Raising a lower bound with cutting planes, one fixed square at a time: 6 electrons in 6 orbitals of the molecule C1=CC2(CC2)[SiH2]1 with its C1–Si bond stretched to 2.10 Å

The molecule C₅H₈Si (SMILES C1=CC2(CC2)[SiH2]1, with its heavy atoms numbered from the left), with its C1–Si bond stretched from 1.89 to 2.10 Å. Bond lengths in Å: C1–C2 1.33; C2–H8 1.08. We keep 6 electrons in 6 atom-centred combinations of RHF/6-31G orbitals, and freeze the other 46. They are 1 = sp(C2→H8), 2 = s(H8), 3 = sp(C1→Si), 4 = sp(Si→C1), 5 = p(C1), 6 = p(C2).

Let a_p and b_p remove an up and a down electron from orbital p, and E_pq = a_p†a_q + b_p†b_q. Then H = Σ h_pq E_pq + ½ Σ (pq|rs) (E_pq E_rs − δ_qr E_ps) is defined by these rounded integrals, with h_pq = h_qp and (pq|rs) = (qp|rs) = (rs|pq). Any others are set to zero. That can drop small repulsion integrals, apart from their mean field, which we add to h. With that and the rounding, this H is only a model of the active space. Energies are in millihartree.
h11 = −2344, h22 = −1798, h33 = −2201, h44 = −1468, h55 = −2051, h66 = −2147, h12 = −419, h13 = 100, h14 = −11, h23 = −26, h24 = −16, h34 = −252, h56 = −106
(11|11) = 829, (11|22) = 504, (11|33) = 292, (11|44) = 199, (11|55) = 309, (11|66) = 618, (22|22) = 819, (22|33) = 205, (22|44) = 149, (22|55) = 219, (22|66) = 377, (33|33) = 722, (33|44) = 347, (33|55) = 564, (33|66) = 306, (44|44) = 446, (44|55) = 282, (44|66) = 213, (55|55) = 592, (55|66) = 327, (66|66) = 607
(12|12) = 14, (13|13) = 2, (15|15) = 2, (16|16) = 71, (26|26) = 4, (34|34) = 13, (35|35) = 57, (45|45) = 5, (56|56) = 6
(11|12) = −2, (11|13) = 14, (11|14) = 13, (11|23) = −3, (11|34) = 2, (11|56) = −24, (22|12) = 19, (22|13) = 6, (22|14) = 8, (22|23) = −5, (22|24) = −4, (22|56) = −9, (33|12) = −8, (33|13) = −3, (33|14) = −3, (33|24) = 2, (33|34) = 12, (33|56) = −18, (44|12) = −5, (44|13) = −2, (44|14) = −5, (44|34) = 22, (55|12) = −7, (55|13) = −4, (55|24) = 2, (55|34) = 2, (55|56) = −14, (66|12) = −13, (66|13) = 4, (66|14) = 8, (66|23) = −3, (66|34) = 3, (66|56) = −15
(13|56) = −2, (15|16) = −8, (15|35) = −3, (16|26) = 3, (16|46) = 3, (35|36) = −4, (35|45) = 6, (35|46) = 2

E₀ is the lowest energy of this finite-basis H for 6 electrons with total spin 0. ⟨H⟩ is linear in the moments γ_pq = ⟨E_pq⟩ and Γ(pq|rs) = ⟨E_pq E_rs⟩ − δ_qr γ_ps, the spin-free one- and two-electron reduced density matrices (RDMs). As H is real, we can take the state to be real, with γ_pq = γ_qp and Γ(pq|rs) = Γ(rs|pq) = Γ(qp|sr). Minimizing ⟨H⟩ over all values of the moments that meet a chosen set of necessary conditions is a semidefinite program, and gives a lower bound (the variational 2-RDM method, or bootstrap).

Our operators are the excitations E_pq, the triplet excitations M_pq = √6 b_p†a_q, the singlet pairs S_pq = b_q a_p + b_p a_q, the triplet pairs T_pq = √6 a_q a_p, the hole pairs S† and T†, and c_p = √2 a_p and c†. The square roots only clear fractions. Averaging a state over all directions of its spin leaves γ and Γ unchanged, so we always do so, for trial states too. Then γ and Γ determine the averages of our operators' products. Normal ordering gives
⟨E_pq†E_rs⟩ = δ_pr γ_qs + Γ(qp|rs)
⟨M_pq†M_rs⟩ = 3δ_pr γ_qs − Γ(qp|rs) − 2Γ(qs|rp)
⟨S_pq†S_rs⟩ = Γ(pr|qs) + Γ(ps|qr)
For holes, add 2δ_pq w_rs + 2δ_rs w_pq − δ_ps w_rq − δ_rq w_ps to each Γ(pq|rs), where w = δ − γ.

The N-representability conditions that we impose are:
- Sum rules, two for the number of electrons and one for the total spin: Σ γ_pp = 6, Σ_r Γ(pq|rr) = 5γ_pq and Σ_r Γ(pr|rq) = −γ_pq.
- Box bounds: 0 ≤ γ_pp ≤ 2, 0 ≤ Γ(pp|qq) ≤ 4, and any other γ is within ±1 and Γ within ±2.
- ⟨A†A⟩ ≥ 0 for each single operator A above.
- The square O†O has ⟨O†O⟩ ≥ 0 for every real combination O of the operators in a chosen basis, so that their moment matrix ⟨A†B⟩ is positive semidefinite. It has a block for each type of operator, and the constant 1 counts as type E. Complete blocks give the P (S, T), Q (S†, T†) and G (E, M) conditions.

This H is small enough to diagonalize, so we do that first. To make a trial state, we take the main kets of the exact lowest state, and optimize and round their amplitudes. This trial state, which we don't normalize, gives an upper bound. In its kets, pq creates the singlet pair a_p†b_q† + a_q†b_p†, and pp creates a_p†b_p†.
ψ = 50|12 34 56⟩ + 49|12 33 56⟩ + 47|11 34 56⟩ + 44|11 33 56⟩ + 36|11 34 55⟩ + 36|12 33 66⟩ + 35|22 33 56⟩ + 35|22 34 56⟩ + 34|12 34 55⟩ + 31|11 33 66⟩ + 30|11 33 55⟩ + 30|12 33 55⟩ + 30|12 34 66⟩ + 29|22 33 66⟩ + 28|11 44 56⟩ + 28|12 44 56⟩ + 27|11 34 66⟩ + 26|11 44 55⟩ + 24|12 44 55⟩ + 23|22 34 55⟩ + 23|22 34 66⟩ + 21|22 33 55⟩ + 20|22 44 56⟩ + 15|12 44 66⟩ + 15|22 44 55⟩ + 14|11 44 66⟩ + 11|22 44 66⟩ + 9|11 23 56⟩ + 7|11 23 55⟩ + 7|11 24 55⟩ + 7|11 24 56⟩ − 7|13 22 56⟩ − 6|14 22 56⟩ + 5|11 23 66⟩ − 5|13 22 55⟩ − 5|14 22 55⟩ + 5|24 33 56⟩ + 4|11 24 66⟩ − 4|13 22 66⟩ + 4|14 33 56⟩ + 4|24 33 66⟩ + 3|11 35 46⟩ + 3|12 35 46⟩ − 3|13 44 56⟩ − 3|14 22 66⟩ + 3|14 33 66⟩ + 3|16 25 33⟩ + 3|16 25 34⟩ − 3|23 44 56⟩ + 2|14 33 55⟩ + 2|22 35 46⟩ + 2|24 33 55⟩
Its energy is U ≈ −8510.195, and its correlation energy, counted from the determinant of its most occupied natural orbitals, is 59. The orbitals hold 1.12, 0.89, 1.18, 0.80, 1.03 and 0.97 electrons, each rounded separately. By the gap we mean U minus the lower bound, and by a gain or loss a rise or fall of the lower bound. We also solve with complete blocks beforehand, and use that bound and E₀ to judge our progress and decide when to stop.

We start with the operators that act only within orbitals {1, 2, 3, 4} or {5, 6}:
Complete blocks: c, c†
Block E: all but E15, E16, E25, E26, E35, E36, E45, E46, E51, E52, E53, E54, E61, E62, E63 and E64
Block M: all but M15, M16, M25, M26, M35, M36, M45, M46, M51, M52, M53, M54, M61, M62, M63 and M64
Block S: all but S15, S16, S25, S26, S35, S36, S45 and S46
Block S†: all but S15†, S16†, S25†, S26†, S35†, S36†, S45† and S46†
Block T: T12, T13, T14, T23, T24, T34, T56
Block T†: T12†, T13†, T14†, T23†, T24†, T34†, T56†
The bound is then −8524.27.

Instead of enlarging the basis, we now add cutting planes: single conditions ⟨O†O⟩ ≥ 0, in which O has up to 5 terms with fixed coefficients. The most violated cut on a few operators is the lowest eigenvector of their moment matrix at the minimizer. We also try 1 − θ times that matrix plus θ times the trial state's, which favours an O that nearly annihilates ψ. The eigenvectors are scaled and rounded to integers.

If the square averages to −v at the minimizer and to s in ψ, then moving the minimizer a fraction v/(v + s) of the way to ψ satisfies the cut. So its gain has the ceiling gap × v/(v + s). At each step we search all the operators, in the basis or not, for small sets that give a violated cut, and shortlist up to ten by cheap estimates that use ψ. We make their cuts for θ = 0, 0.5, 0.8 and 0.95, and discard any that the minimizer satisfies. We try the rest by solving again, and keep the best. Those that we show or work through are picked afterwards: the winner, and a random sample that favours cuts from the same set. Choices are made before rounding, and ties or very near ties are broken arbitrarily. Gains, losses and computed bounds follow from the rounded gaps, so a very small gain or loss shows as zero. Moments, matrix entries, weights and other diagnostics are each rounded from unrounded values, so they can disagree in the last digits, or show as zero when small. Numbers are computed in floating point unless they are called proved. Proved bounds are rounded outwards, and the windows between them come from the printed numbers, as do percentages. By the minimizer we mean the optimal moments, taken near their analytic centre if they aren't unique.

The dual solution is a certificate: it writes ⟨H⟩ as the bound plus nonnegative terms, such as weighted squares. A term's slack is its value in ψ, so the slacks add up to the gap and show where the bound, or ψ, falls short. In a tight certificate, an operator's square can therefore have a large weight only if the operator nearly annihilates ψ. A certificate's split into squares isn't unique, so squares that we quote in different places can come from different splits.

Step 1. The gap is 14.07. We try 14 cuts, and show 7.
Slack in each block or other part of the certificate, leaving out any that rounds to zero: E 3.8, M 5.6, S 2.1, S† 2.4, T 0.2.
Terms with most slack, taking at most one from each block: the square of M22 + 0.97 M66 + 0.9 M33 + 0.75 M55 + … with weight 69 has 3.1; the square of S12† + 0.63 S22† + 0.59 S11† + 0.5 S33† + … with weight 37 has 1.7; the square of E44 − 0.88 E11 − 0.63 E23 + 0.63 E32 + … with weight 19 has 1.0.
The minimizer has Γ(35|53) = −0.72 (−0.63 in ψ; coefficient 57 in ⟨H⟩, counting every term with this moment) and Γ(34|56) = 0.86 (0.80 in ψ; coefficient 0 in ⟨H⟩). For A = S35†, B = S46† and C = S15†,
⟨A†A⟩ = 2 − γ33 − γ55 + Γ(33|55) + Γ(35|53) = 0.226
⟨A†B⟩ = Γ(34|56) + Γ(36|54) = 0.348, ⟨B†B⟩ = 2 − γ44 − γ66 + Γ(44|66) + Γ(46|64) = 0.445
⟨A†C⟩ = −γ13 + Γ(13|55) + Γ(15|53) = 0.073, ⟨B†C⟩ = Γ(14|56) + Γ(16|54) = −0.007, ⟨C†C⟩ = 2 − γ11 − γ55 + Γ(11|55) + Γ(15|51) = 0.56
In ψ, these entries are 0.340; 0.385, 0.56; 0.07, −0.01, 0.47.
θ | O | ⟨O†O⟩ | in ψ | ceiling | gain
0 | 6A − 4B − C | −1.8 | 2.3 | 6.2 | 0.31
0.5 | 5A − 4B − C | −1.4 | 1.8 | 6.2 | 0.28
0.8 | 4A − 3B − C | −0.80 | 1.1 | 5.9 | 0.26
0 | 4 E35 − 4 E64 + 3 E46 − 3 E53 | −5.4 | 1.3 | 11.3 | 1.32
0.5 | 4 E64 + 3 E53 | −1.7 | 0.59 | 10.4 | 0.72
0.95 | 4 S46 − 3 S35 | −0.80 | 1.1 | 5.9 | 0.26
0.8 | 5 S35† − 4 S46† − S26† | −1.3 | 1.9 | 5.7 | 0.26
We keep the square of 4 E35 − 4 E64 + 3 E46 − 3 E53. To see why E64 and E53 go together, note that E64|12 34 55⟩ = −E53|12 33 56⟩. These kets have amplitudes 34 and 49 in ψ, so they cancel in E64 + 0.69 E53. Its square averages to 0.043 in ψ, against 0.40 for E64 alone.

Step 2. The gap is 12.75. We try 17 cuts, and show 7.
The minimizer has Γ(34|56) = 0.72 (0.80 in ψ; coefficient 0 in ⟨H⟩) and Γ(35|53) = −0.71 (−0.63 in ψ; coefficient 57 in ⟨H⟩). For A = S35†, B = S36†, C = S45† and D = S46†,
⟨A†A⟩ = 2 − γ33 − γ55 + Γ(33|55) + Γ(35|53) = 0.244
⟨A†B⟩ = −γ56 + Γ(33|56) + Γ(35|63) = −0.379, ⟨B†B⟩ = 2 − γ33 − γ66 + Γ(33|66) + Γ(36|63) = 0.58
⟨A†C⟩ = −γ34 + Γ(34|55) + Γ(35|54) = −0.430, ⟨B†C⟩ = Γ(34|65) + Γ(35|64) = 0.507, ⟨C†C⟩ = 2 − γ44 − γ55 + Γ(44|55) + Γ(45|54) = 0.72
⟨A†D⟩ = Γ(34|56) + Γ(36|54) = 0.288, ⟨B†D⟩ = −γ34 + Γ(34|66) + Γ(36|64) = −0.503, ⟨C†D⟩ = −γ56 + Γ(44|56) + Γ(45|64) = −0.543, ⟨D†D⟩ = 2 − γ44 − γ66 + Γ(44|66) + Γ(46|64) = 0.47
In ψ, these entries are 0.34; −0.375, 0.48; −0.445, 0.497, 0.638; 0.385, −0.495, −0.558, 0.56.
θ | O | ⟨O†O⟩ | in ψ | ceiling | gain
0 | 3A + 2B + 2C + 2D | −1.3 | 0.10 | 11.8 | 0.65
0.8 | 4A + 3B + 3C + 3D | −2.4 | 0.09 | 12.3 | 0.58
0.95 | 6 M36 − 5 M35 − 5 M45 + 5 M46 | −12 | 0.7 | 12.0 | 0.32
0 | 4 M36 − 3 M35 − 3 M45 + 3 M46 − M63 | −6.0 | 2.2 | 9.3 | 0.39
0.95 | 4 S35 − 3 S45 − S36 | −0.44 | 0.42 | 6.5 | 0.40
0.95 | 4 S46 + 3 S35 − 3 S36 − 3 S45 | −2.4 | 0.09 | 12.3 | 0.53
0.8 | 4 S35† + 2 S45† + S36† | −0.51 | 0.34 | 7.7 | 0.51
We keep the square of 3 S35† + 2 S36† + 2 S45† + 2 S46†. The operator S46† + 1.2 S36† puts an electron into the bonding combination of sp(Si→C1) and sp(C1→Si), φ4 + 1.2φ3 (where φ_p is orbital p), which already holds 1.95 electrons. So its square averages to only 0.064 in ψ, against 0.56 for S46† alone.

Step 3. The gap is 12.10. We try 22 cuts, and show 7.
The minimizer has Γ(16|61) = −0.63 (−0.57 in ψ; coefficient 71 in ⟨H⟩) and Γ(11|66) = 1.046 (1.067 in ψ). For A = S16, B = S26 and C = S36,
⟨A†A⟩ = Γ(11|66) + Γ(16|61) = 0.4126
⟨A†B⟩ = Γ(12|66) + Γ(16|62) = 0.4834, ⟨B†B⟩ = Γ(22|66) + Γ(26|62) = 0.5512
⟨A†C⟩ = Γ(13|66) + Γ(16|63) = −0.0732, ⟨B†C⟩ = Γ(23|66) + Γ(26|63) = −0.0186, ⟨C†C⟩ = Γ(33|66) + Γ(36|63) = 0.69
In ψ, these entries are 0.5018; 0.4734, 0.4755; −0.065, 0.030, 0.63.
θ | O | ⟨O†O⟩ | in ψ | ceiling | gain
0 | 12A − 10B + C | −2.2 | 4.7 | 3.9 | 0.32
0.5 | 10A − 9B + C | −1.5 | 2.3 | 4.8 | 0.41
0.8 | 6A − 6B + C | −0.073 | 0.59 | 1.33 | 0.01
0.5 | 5 E16 + 4 E25 − 4 E52 − 3 E61 | −2.8 | 2.0 | 7.1 | 0.21
0.5 | 9 S16 − 6 S26 − 2 S15 | −1.4 | 2.1 | 4.8 | 0.23
0 | 4 S16 − 3 S26 − 3 S46 + 2 S36 | −0.66 | 1.0 | 4.8 | 0.31
0.8 | 9 S16† + 6 S26† − 4 S35† − 3 S45† + 2 S15† | −2.1 | 1.3 | 7.5 | 0.11
We keep the square of 10 S16 − 9 S26 + S36. The operator S26 − 0.9 S16 takes an electron from the antibonding combination of s(H8) and sp(C2→H8), φ2 − 0.9φ1, which holds only 0.03 electrons. So its square averages to only 0.030 in ψ, against 0.48 for S26 alone.

Step 4. The gap is 11.69. We try 24 cuts, and show 5.
The minimizer has Γ(16|61) = −0.62 (−0.57 in ψ; coefficient 71 in ⟨H⟩) and Γ(13|65) = −0.07 (−0.10 in ψ; coefficient −4 in ⟨H⟩). For A = S16†, B = S26†, C = S35† and D = S36†,
⟨A†A⟩ = 2 − γ11 − γ66 + Γ(11|66) + Γ(16|61) = 0.3373
⟨A†B⟩ = −γ12 + Γ(12|66) + Γ(16|62) = −0.4808, ⟨B†B⟩ = 2 − γ22 − γ66 + Γ(22|66) + Γ(26|62) = 0.672
⟨A†C⟩ = Γ(13|65) + Γ(15|63) = −0.0127, ⟨B†C⟩ = Γ(23|65) + Γ(25|63) = 0.0293, ⟨C†C⟩ = 2 − γ33 − γ55 + Γ(33|55) + Γ(35|53) = 0.285
⟨A†D⟩ = −γ13 + Γ(13|66) + Γ(16|63) = 0.069, ⟨B†D⟩ = −γ23 + Γ(23|66) + Γ(26|63) = −0.064, ⟨C†D⟩ = −γ56 + Γ(33|56) + Γ(35|63) = −0.369, ⟨D†D⟩ = 2 − γ33 − γ66 + Γ(33|66) + Γ(36|63) = 0.54
In ψ, these entries are 0.4094; −0.49224, 0.6149; −0.0487, 0.031, 0.340; 0.0652, −0.038, −0.375, 0.48.
θ | O | ⟨O†O⟩ | in ψ | ceiling | gain
0 | 9A + 6B − 4C − 3D | −1.8 | 2.8 | 4.6 | 0.12
0.5 | 4A + 3B − C − D | −0.25 | 0.25 | 5.8 | 0.18
0.8 | 5A + 4B − C − D | −0.25 | 0.34 | 5.0 | 0.09
0 | 5 E64 + 4 E53 | −0.30 | 0.88 | 3.0 | 0.07
0.5 | 4 S16† + 3 S26† | −0.093 | 0.27 | 3.0 | 0.06
We keep the square of 4 S16† + 3 S26† − S35† − S36†. The operator S36† + S35† puts an electron into the bonding combination of p(C2) and p(C1), φ6 + φ5, which already holds 1.93 electrons. So its square averages to only 0.069 in ψ, against 0.48 for S36† alone.

Step 5. The gap is 11.51. We try 12 cuts, and show 4.
The minimizer has Γ(25|52) = −0.53 (−0.48 in ψ; coefficient 0 in ⟨H⟩) and Γ(16|61) = −0.62 (−0.57 in ψ; coefficient 71 in ⟨H⟩). For A = E52, B = E61 and C = E53,
⟨A†A⟩ = γ22 + Γ(25|52) = 0.362
⟨A†B⟩ = Γ(16|52) = −0.443, ⟨B†B⟩ = γ11 + Γ(16|61) = 0.503
⟨A†C⟩ = γ23 + Γ(25|53) = 0.03, ⟨B†C⟩ = Γ(16|53) = 0.078, ⟨C†C⟩ = γ33 + Γ(35|53) = 0.51
In ψ, these entries are 0.410; −0.445, 0.557; 0.03, 0.06, 0.56.
θ | O | ⟨O†O⟩ | in ψ | ceiling | gain
0 | 5A + 4B − C | −1.0 | 1.1 | 5.5 | 0.07
0.5 | 6A + 5B − C | −1.6 | 1.6 | 5.8 | 0.08
0.8 | 6 E25 + 4 E15 + 3 E16 | −0.88 | 0.77 | 6.1 | 0.06
0 | 6 E16 + 5 E25 − 5 E52 − 4 E61 | −4.3 | 3.0 | 6.8 | 0.18
We keep the square of 6 E16 + 5 E25 − 5 E52 − 4 E61.

Step 6. The gap is 11.33. We try 23 cuts, and show 7.
The minimizer has Γ(12|65) = 0.80 (0.86 in ψ; coefficient 0 in ⟨H⟩) and Γ(16|61) = −0.61 (−0.57 in ψ; coefficient 71 in ⟨H⟩). For A = S16, B = S25, C = S26 and D = S15,
⟨A†A⟩ = Γ(11|66) + Γ(16|61) = 0.439
⟨A†B⟩ = Γ(12|65) + Γ(15|62) = 0.356, ⟨B†B⟩ = Γ(22|55) + Γ(25|52) = 0.362
⟨A†C⟩ = Γ(12|66) + Γ(16|62) = 0.477, ⟨B†C⟩ = Γ(22|56) + Γ(25|62) = 0.4127, ⟨C†C⟩ = Γ(22|66) + Γ(26|62) = 0.533
⟨A†D⟩ = Γ(11|56) + Γ(15|61) = 0.513, ⟨B†D⟩ = Γ(12|55) + Γ(15|52) = 0.4804, ⟨C†D⟩ = Γ(12|56) + Γ(16|52) = 0.5037, ⟨D†D⟩ = Γ(11|55) + Γ(15|51) = 0.679
In ψ, these entries are 0.5018; 0.41433, 0.417; 0.47343, 0.4128, 0.4755; 0.5202, 0.49224, 0.4858, 0.6225.
θ | O | ⟨O†O⟩ | in ψ | ceiling | gain
0 | 3A + 3B − 3C − 2D | −0.76 | 0.22 | 8.8 | 0.36
0.5 | 4A + 4B − 4C − 3D | −1.4 | 0.17 | 10.1 | 0.38
0.8 | 5A + 5B − 5C − 4D | −2.1 | 0.16 | 10.5 | 0.36
0.95 | 6A + 6B − 6C − 5D | −2.8 | 0.18 | 10.6 | 0.32
0.5 | 6 E52 − 5 E51 − 5 E61 + 5 E62 | −1.7 | 0.38 | 9.3 | 0.22
0.5 | 4 S16† + 3 S15† + 3 S25† + 3 S26† | −1.1 | 0.14 | 10.1 | 0.35
0.95 | 6 S16† + 4 S26† + S15† | −0.30 | 0.43 | 4.7 | 0.12
We keep the square of 4 S16 + 4 S25 − 4 S26 − 3 S15. The operator S15 − 1.1 S25 takes an electron from the antibonding combination of sp(C2→H8) and s(H8), φ1 − 1.1φ2, which holds only 0.03 electrons. So its square averages to only 0.044 in ψ, against 0.62 for S15 alone.

Step 7. The gap is 10.95. We try 14 cuts, and show 7.
The minimizer has Γ(35|53) = −0.68 (−0.63 in ψ; coefficient 57 in ⟨H⟩) and Γ(46|64) = −0.46 (−0.41 in ψ; coefficient 0 in ⟨H⟩). For A = E35, B = E46, C = E25, D = E15 and F = E16,
⟨A†A⟩ = γ55 + Γ(35|53) = 0.352
⟨A†B⟩ = Γ(35|64) = −0.4276, ⟨B†B⟩ = γ66 + Γ(46|64) = 0.509
⟨A†C⟩ = Γ(25|53) = −0.0251, ⟨B†C⟩ = Γ(25|64) = −0.0697, ⟨C†C⟩ = γ55 + Γ(25|52) = 0.5169
⟨A†D⟩ = Γ(15|53) = 0.0939, ⟨B†D⟩ = Γ(15|64) = 0.0095, ⟨C†D⟩ = Γ(15|52) = −0.4973, ⟨D†D⟩ = γ55 + Γ(15|51) = 0.5068
⟨A†F⟩ = Γ(16|53) = 0.074, ⟨B†F⟩ = Γ(16|64) = 0.021, ⟨C†F⟩ = Γ(16|52) = −0.4278, ⟨D†F⟩ = γ56 + Γ(15|61) = 0.3974, ⟨F†F⟩ = γ66 + Γ(16|61) = 0.374
In ψ, these entries are 0.404; −0.449, 0.5626; −0.0387, −0.0525, 0.5495; 0.0682, 0.015, −0.4996, 0.4748; 0.0644, 0.010, −0.4449, 0.4060, 0.405.
θ | O | ⟨O†O⟩ | in ψ | ceiling | gain
0 | 7A + 5B − 4C − 3D − 3F | −2.6 | 1.7 | 6.6 | 0.22
0.5 | 4A − 3C + 3B − 2D − 2F | −1.0 | 0.58 | 6.9 | 0.21
0.8 | 4C + 3D − 3A + 2F − 2B | −0.75 | 0.46 | 6.8 | 0.15
0.95 | 6C + 5D + 2F − 2A − B | −0.39 | 0.61 | 4.3 | 0.05
0.95 | 5 E35 + 4 E46 − E16 | −0.69 | 0.83 | 5.0 | 0.21
0.95 | 5 E64 + 4 E53 | −0.41 | 0.88 | 3.5 | 0.09
0.95 | 7 S16 − 7 S26 − 2 S35 + 2 S36 + S45 | −0.56 | 0.86 | 4.3 | 0.07
We keep the square of 7 E35 + 5 E46 − 4 E25 − 3 E15 − 3 E16. The operator E15 + 0.9 E25 puts an electron into the bonding combination of sp(C2→H8) and s(H8), φ1 + 0.9φ2, which already holds 1.98 electrons. So its square averages to only 0.021 in ψ, against 0.47 for E15 alone.

Step 8. The gap is 10.73. We try 17 cuts, and show 6.
The minimizer has Γ(24|56) = 0.21 (0.11 in ψ; coefficient 0 in ⟨H⟩). For A = M62, B = M54, C = M61, D = M53 and F = M63,
⟨A†A⟩ = 3γ22 − 2Γ(22|66) − Γ(26|62) = 1.279
⟨A†B⟩ = −2Γ(24|56) − Γ(26|54) = −0.318, ⟨B†B⟩ = 3γ44 − 2Γ(44|55) − Γ(45|54) = 1.040
⟨A†C⟩ = 3γ12 − 2Γ(12|66) − Γ(16|62) = 1.4597, ⟨B†C⟩ = −2Γ(14|56) − Γ(16|54) = 0.029, ⟨C†C⟩ = 3γ11 − 2Γ(11|66) − Γ(16|61) = 1.851
⟨A†D⟩ = −2Γ(23|56) − Γ(26|53) = −0.112, ⟨B†D⟩ = 3γ34 − 2Γ(34|55) − Γ(35|54) = 1.340, ⟨C†D⟩ = −2Γ(13|56) − Γ(16|53) = 0.313, ⟨D†D⟩ = 3γ33 − 2Γ(33|55) − Γ(35|53) = 1.878
⟨A†F⟩ = 3γ23 − 2Γ(23|66) − Γ(26|63) = 0.164, ⟨B†F⟩ = −2Γ(34|56) − Γ(36|54) = −1.158, ⟨C†F⟩ = 3γ13 − 2Γ(13|66) − Γ(16|63) = −0.262, ⟨D†F⟩ = −2Γ(33|56) − Γ(35|63) = −1.636, ⟨F†F⟩ = 3γ33 − 2Γ(33|66) − Γ(36|63) = 1.644
In ψ, these entries are 1.3122; −0.1678, 1.0753; 1.4841, 0.045, 1.798; −0.1042, 1.3486, 0.2096, 1.818; 0.115, −1.1894, −0.199, −1.651, 1.729.
θ | O | ⟨O†O⟩ | in ψ | ceiling | gain
0 | 8A + 7B − 6C − 5D − 2F | −3.1 | 7.1 | 3.3 | 0.04
0.5 | 8A + 6B − 6C − 5D − 2F | −2.4 | 5.0 | 3.5 | 0.03
0.8 | 6A − 5C − 3D + 3B − 2F | −0.35 | 2.2 | 1.47 | 0.01
0.8 | 10 E53 − 8 E54 − 5 E62 + 4 E61 + 4 E63 | −2.1 | 1.7 | 5.9 | 0.10
0.5 | 9 E53 − 7 E54 + 3 E63 − E62 | −0.46 | 1.1 | 3.2 | 0.06
0.5 | 8 S25† + 7 S15† − 5 S46† − 3 S36† − S45† | −1.3 | 2.2 | 4.0 | 0.06
We keep the square of 10 E53 − 8 E54 − 5 E62 + 4 E61 + 4 E63. Note that E62|12 34 56⟩ = E61|11 34 56⟩ and E62|16 25 34⟩ = E61|11 34 56⟩. In ψ, |12 34 56⟩, |16 25 34⟩ and |11 34 56⟩ have amplitudes 50, 3 and 47, so they cancel in E62 − 1.1 E61. Its square averages to 0.057 in ψ, against 0.48 for E62 alone.

Step 9. The gap is 10.63. We try 15 cuts, and show 7.
The minimizer has Γ(25|64) = −0.079 (−0.052 in ψ; coefficient 0 in ⟨H⟩) and Γ(46|64) = −0.46 (−0.41 in ψ; coefficient 0 in ⟨H⟩). For A = E25, B = E15, C = E36 and D = E46,
⟨A†A⟩ = γ55 + Γ(25|52) = 0.517
⟨A†B⟩ = Γ(15|52) = −0.4997, ⟨B†B⟩ = γ55 + Γ(15|51) = 0.505
⟨A†C⟩ = Γ(25|63) = −0.032, ⟨B†C⟩ = Γ(15|63) = 0.049, ⟨C†C⟩ = γ66 + Γ(36|63) = 0.464
⟨A†D⟩ = Γ(25|64) = −0.079, ⟨B†D⟩ = Γ(15|64) = 0.005, ⟨C†D⟩ = Γ(36|64) = −0.465, ⟨D†D⟩ = γ66 + Γ(46|64) = 0.514
In ψ, these entries are 0.549; −0.4996, 0.475; −0.0305, 0.054, 0.415; −0.052, 0.015, −0.460, 0.563.
θ | O | ⟨O†O⟩ | in ψ | ceiling | gain
0 | 6A + 5B + 5C + 5D | −1.5 | 1.6 | 5.1 | 0.07
0.5 | 8A + 7B + 6C + 6D | −2.5 | 2.4 | 5.4 | 0.08
0.8 | 2B + 2A + C + D | −0.090 | 0.10 | 5.0 | 0.06
0.5 | 10 E46 + 8 E25 + 7 E15 + 7 E36 − 3 E45 | −5.1 | 2.7 | 7.0 | 0.14
0 | 6 S46 − 5 S25 + 3 S15 − 3 S36 | −1.1 | 1.6 | 4.3 | 0.06
0 | 4 S25† − 4 S46† + 3 S15† − 2 S36† − S45† | −0.76 | 1.3 | 3.9 | 0.07
0.5 | 8 S25† + 7 S15† − 5 S46† − 4 S36† | −1.8 | 2.2 | 4.8 | 0.07
We keep the square of 10 E46 + 8 E25 + 7 E15 + 7 E36 − 3 E45. Note that E36|12 34 56⟩ = −E46|12 33 56⟩ and E36|12 35 46⟩ = −E46|12 33 56⟩. In ψ, |12 34 56⟩, |12 35 46⟩ and |12 33 56⟩ have amplitudes 50, 3 and 49, so they cancel in E36 + 1.1 E46. Its square averages to 0.085 in ψ, against 0.42 for E36 alone.

Step 10. The gap is 10.49. We try 18 cuts, and show 7.
Slack by part: E 2.3, cuts 3.1, M 2.2, S 1.1, S† 1.2, T 0.6.
Terms with most slack: the square of S12† + 0.99 S11† + 0.63 S34† + 0.61 S33† + … with weight 37 has 1.0; the square of E16 + 0.83 E25 − 0.83 E52 − 0.67 E61 with weight 11 has 0.9; the square of E66 + 0.98 E11 + 0.81 E22 − 2.98 + … with weight 248 has 0.9.
The minimizer has Γ(25|52) = −0.514 (−0.480 in ψ; coefficient 0 in ⟨H⟩) and γ13 = −0.159 (−0.130 in ψ; coefficient 200 in ⟨H⟩). For A = E52, B = E51, C = E53 and D = E63,
⟨A†A⟩ = γ22 + Γ(25|52) = 0.37896
⟨A†B⟩ = γ12 + Γ(15|52) = 0.45898, ⟨B†B⟩ = γ11 + Γ(15|51) = 0.59478
⟨A†C⟩ = γ23 + Γ(25|53) = 0.02383, ⟨B†C⟩ = γ13 + Γ(15|53) = −0.08634, ⟨C†C⟩ = γ33 + Γ(35|53) = 0.51455
⟨A†D⟩ = Γ(25|63) = −0.02425, ⟨B†D⟩ = Γ(15|63) = 0.04187, ⟨C†D⟩ = Γ(35|63) = −0.5376, ⟨D†D⟩ = γ33 + Γ(36|63) = 0.6576
In ψ, these entries are 0.4102; 0.4660, 0.5672; 0.0289, −0.0621, 0.5576; −0.0305, 0.0535, −0.548, 0.628.
θ | O | ⟨O†O⟩ | in ψ | ceiling | gain
0 | 5A − 4B − 3C − 2D | −0.19 | 0.75 | 2.12 | 0.02
0.5 | 6A − 5B − 3C − 2D | −0.25 | 0.84 | 2.41 | 0.02
0.8 | 6A − 5B − 2C − D | −0.050 | 0.62 | 0.78 | 0.00
0 | 11 M51 − 11 M52 + 6 M53 + 5 M63 − M15 | −2.3 | 12 | 1.69 | 0.02
0.5 | 15 S16 − 12 S26 + 5 S36 − 4 S35 − 3 S15 | −3.3 | 3.4 | 5.2 | 0.13
0.8 | 7 S16 − 7 S26 + 2 S36 − S35 | −0.18 | 0.83 | 1.87 | 0.02
0 | 13 S35† + 6 S45† − 5 S15† − 5 S16† + 3 S36† | −1.7 | 4.2 | 3.0 | 0.04
We keep the square of 15 S16 − 12 S26 + 5 S36 − 4 S35 − 3 S15. Note that S26|12 34 56⟩ = S16|11 34 56⟩ and S26|16 25 34⟩ = S16|11 34 56⟩. In ψ, |12 34 56⟩, |16 25 34⟩ and |11 34 56⟩ have amplitudes 50, 3 and 47, so they cancel in S26 − 1.1 S16. Its square averages to 0.041 in ψ, against 0.48 for S26 alone.

Step 11. The gap is 10.36. We try 15 cuts, and show 6.
The minimizer has Γ(14|66) = 0.02 (−0.02 in ψ; coefficient 16 in ⟨H⟩) and Γ(26|64) = −0.094 (−0.060 in ψ; coefficient 0 in ⟨H⟩). For A = S16, B = S26, C = S46 and D = S36,
⟨A†A⟩ = Γ(11|66) + Γ(16|61) = 0.4539
⟨A†B⟩ = Γ(12|66) + Γ(16|62) = 0.4792, ⟨B†B⟩ = Γ(22|66) + Γ(26|62) = 0.5104
⟨A†C⟩ = Γ(14|66) + Γ(16|64) = 0.0213, ⟨B†C⟩ = Γ(24|66) + Γ(26|64) = 0.0499, ⟨C†C⟩ = Γ(44|66) + Γ(46|64) = 0.3066
⟨A†D⟩ = Γ(13|66) + Γ(16|63) = −0.0565, ⟨B†D⟩ = Γ(23|66) + Γ(26|63) = 0.0000, ⟨C†D⟩ = Γ(34|66) + Γ(36|64) = 0.440, ⟨D†D⟩ = Γ(33|66) + Γ(36|63) = 0.669
In ψ, these entries are 0.5018; 0.4734, 0.4755; −0.0095, 0.0575, 0.335; −0.0651, 0.0297, 0.4445, 0.632.
θ | O | ⟨O†O⟩ | in ψ | ceiling | gain
0 | 8A − 7B − 5C + 4D | −0.67 | 2.1 | 2.51 | 0.04
0.5 | 12A − 11B + 5D − 5C | −0.85 | 3.2 | 2.17 | 0.03
0.5 | 6 E52 − 5 E16 + 5 E61 − 4 E25 − E53 | −0.69 | 2.7 | 2.11 | 0.21
0.8 | 7 E52 − 4 E51 + 2 E61 − E53 | −0.044 | 0.57 | 0.74 | 0.01
0.8 | 19 S16 − 19 S26 + 18 S25 − 15 S15 − S46 | −0.84 | 2.3 | 2.77 | 0.01
0.5 | 7 S35† + 6 S36† + 6 S46† + 5 S45† − S16† | −0.59 | 0.66 | 4.9 | 0.08
We keep the square of 6 E52 − 5 E16 + 5 E61 − 4 E25 − E53.

Step 12, showing only what we keep:
step | gap | θ | O | ⟨O†O⟩ | in ψ | ceiling | gain
12 | 10.15 | 0.5 | 10 S25 + 9 S16 − 9 S26 − 8 S15 − S35 | −0.87 | 0.75 | 5.5 | 0.07

With 12 cuts, the bound is −8520.28 and the gap is 10.08. We stop here, because our limited search finds no candidate that gains much, though a wider one might. These are the cuts' weights in the final certificate, and what each is now worth:
step | gain when added | weight now | loss if removed now
1 | 1.32 | 0.40 | 0.37
2 | 0.65 | 1.0 | 0.62
3 | 0.41 | 0 | 0.00
4 | 0.18 | 0.85 | 0.07
5 | 0.18 | 0 | 0.00
6 | 0.38 | 0 | 0.00
7 | 0.22 | 0.29 | 0.40
8 | 0.10 | 0.066 | 0.08
9 | 0.14 | 0.059 | 0.17
10 | 0.13 | 0.065 | 0.10
11 | 0.21 | 0.37 | 0.19
12 | 0.07 | 0.11 | 0.07
Putting the cuts' terms into the basis instead (26 more operators), so that the solver can choose the coefficients, leaves a gap of 8.48.

For comparison, we can always take the most violated cut that we find, with θ = 0. To offset the factors √6, we divide the violations in blocks M, T and T† by 3 before comparing them. That gives these cuts and gaps: 4 E35 − 4 E64 + 3 E46 − 3 E53 → 12.75; 4 S35 + 4 S46 − 3 S36 − 3 S45 → 12.20; 6 E16 + 5 E25 − 5 E52 − 4 E61 → 11.99; 3 S16 + 3 S25 − 3 S26 − 2 S15 − S35 → 11.14; 5 E35 + 4 E46 − 3 E15 − 2 E25 → 10.99; 5 S25† + 4 S15† − 4 S46† − 3 S36† → 10.89; 4 S15† + 4 S16† + 4 S25† + 3 S26† − S35† → 10.81; 3 S16 − 2 S26 − 2 S35 + 2 S45 − S15 → 10.74; 6 S35† + 5 S36† + 5 S46† + 4 S45† − S16† → 10.60; 8 E46 + 7 E35 + 3 E36 − 2 E16 → 10.39. After as many cuts, the search above had 10.36.

Completing every block, which gives all of P, Q and G, would leave a gap of 8.08. Adding the T1 and T2 conditions as well, ⟨O†O + OO†⟩ ≥ 0 for every cubic O, would leave 2.475.

The sum-of-squares certificate for the conditions that we chose, rounded to rational numbers and verified in exact arithmetic, proves E₀ ≥ −8520.28.

With the trial state, we have proved −8520.28 ≤ E₀ ≤ −8510.19, a window of 10.09, or 17% of ψ's correlation energy. Our earlier diagonalization gave E₀ ≈ −8512.57, so the lower bound is off by 7.71 and the upper by 2.38.